Temple's bound with a proved gap for a 16-site piece of the square lattice in the Hubbard model

The sites, with one orbital each, lie on a square grid:

 1   2   3   4
 5       6   7   8
 9  10      11  12
    13  14  15  16

The 19 nearest-neighbour bonds are 1–2–3–4, 6–7–8, 9–10, 11–12, 13–14–15–16, 1–5, 3–6, 4–7, 5–9, 7–11, 8–12, 10–13, 11–15 and 12–16. The Hamiltonian is H = −t Σ hᵢⱼ + U Σ nᵢ↑nᵢ↓, where hᵢⱼ = Σσ (c†ᵢσ cⱼσ + h.c.) hops along a bond. Here t = 1 and U = 3, so energies are in units of t.

With five electrons and total spin 3/2, this finite lattice model has 24,752 multiplets, with energies E₀ ≤ E₁ ≤ …. We bound E₀ from both sides, using only products of the Hamiltonian with vectors.

Bounds are rounded outwards: lower ones (including Temple's ρ) down, and upper ones (the mean energies) up. Differences and percentages come from the printed numbers.

Temple's inequality says that a state with mean energy m and variance σ² gives E₀ ≥ m − σ²/(ρ − m), provided that m < ρ ≤ E₁. It follows from ⟨(H − E₀)(H − ρ)⟩ ≥ 0. A Ritz value for E₁ is an upper bound, so it can't serve as ρ. But the repulsion is positive, so no level Eⱼ falls as U grows, and at U = 0 all are known. The one-electron levels are ±2.6839, ±2.0722, ±1.8830, ±1.3703, ±1.2493, ±0.5499, ±0.4649 and 0 (twice). Listing their occupations from the lowest up, the free quartets begin:

level | occupations | energy
E₀ | 2111 | −10.6933
E₁ | 21101 | −10.5723
E₂ | 1211 | −10.0816
E₃ | 21011 | −10.0596
E₄ | 12101 | −9.9606
E₅ | 1121 | −9.8924

The free E₁ gives ρ = −10.573, but at U = 3 the best trial state has m = −10.216380, which is above it. So start from E₂ ≥ −10.082 and raise U in steps, with the start and the steps planned from the numerical low spectrum up to the final U. Eⱼ ≥ x means that at most j levels lie below x, so finding i of them in a window under x leaves at most j − i below the window, there and at all larger U. Residuals verify each value to 10⁻⁴ (0.09 s in all, without the planning).

U | known | eigenvalues found below that | conclusion
2.6 | E₂ ≥ −10.082 | −10.09591 | E₁ ≥ −10.097

So ρ = −10.097 is valid at U = 3. The trial states are Lanczos vectors grown from the free ground quartet, which has Σ⟨nᵢ↑nᵢ↓⟩ = 0.0008 + 0.0022 + 0.0157 + 2×0.0141 + 2×0.0002 + 0.0633 + 0.0122 + 0.0001 + 0.0406 + 0.0390 + 0.0013 + 0.0048 + 0.0207 + 0.0112 = 0.2405, and so m ≈ −10.6933 + 3×0.2405. The tridiagonal matrix begins with −9.97, −2.12, −3.64, −4.32, −3.34 on its diagonal and 1.28, 2.49, 2.78, 3.16 beside it. Lehmann's bound is Temple's for the vector of the same Krylov space that makes it highest. Widths are shares of the 0.245 that m gains in all.

Lanczos steps | m ≥ E₀ | σ² | ρ − m | Temple | width | Lehmann | width
0 | −9.971 | 1.64 | −0.126 | no bound | – | no bound | –
1 | −10.1759 | 0.154 | 0.0789 | −12.13 | 798% | −11.99 | 740%
2 | −10.202 | 0.0348 | 0.105 | −10.54 | 138% | −10.47 | 109%
3 | −10.2099 | 0.0165 | 0.1129 | −10.36 | 61% | −10.302 | 38%
4 | −10.213 | 0.00739 | 0.116 | −10.277 | 26% | −10.251 | 16%
6 | −10.2157 | 0.00187 | 0.1187 | −10.232 | 6.7% | −10.2237 | 3.3%
8 | −10.2162 | 0.000461 | 0.1192 | −10.2201 | 1.6% | −10.2181 | 0.78%
10 | −10.21633 | 0.000129 | 0.11933 | −10.2175 | 0.48% | −10.21684 | 0.21%
12 | −10.21636 | 0.000036 | 0.11936 | −10.21667 | 0.13% | −10.21650 | 0.057%
15 | −10.216380 | 0.000015 | 0.119380 | −10.21651 | 0.053% | −10.216415 | 0.014%

Taking E₀ ≈ −10.216380, after three steps the upper bound is off by 0.0065 and Temple's by 0.14. The inequality allows the admixed states to sit at ρ, 0.119 above E₀, while their typical excitation energy σ²/(m − E₀) is 0.0165/0.0065 ≈ 2.5. The numerical E₁ ≈ −10.050 in place of ρ would narrow Temple's last bracket by a factor of 1.39. Temple's last bound is −10.21651, and Lehmann's best gives −10.216415 ≤ E₀ ≤ −10.216380. This quartet is nondegenerate, with the next at least 0.119380 higher.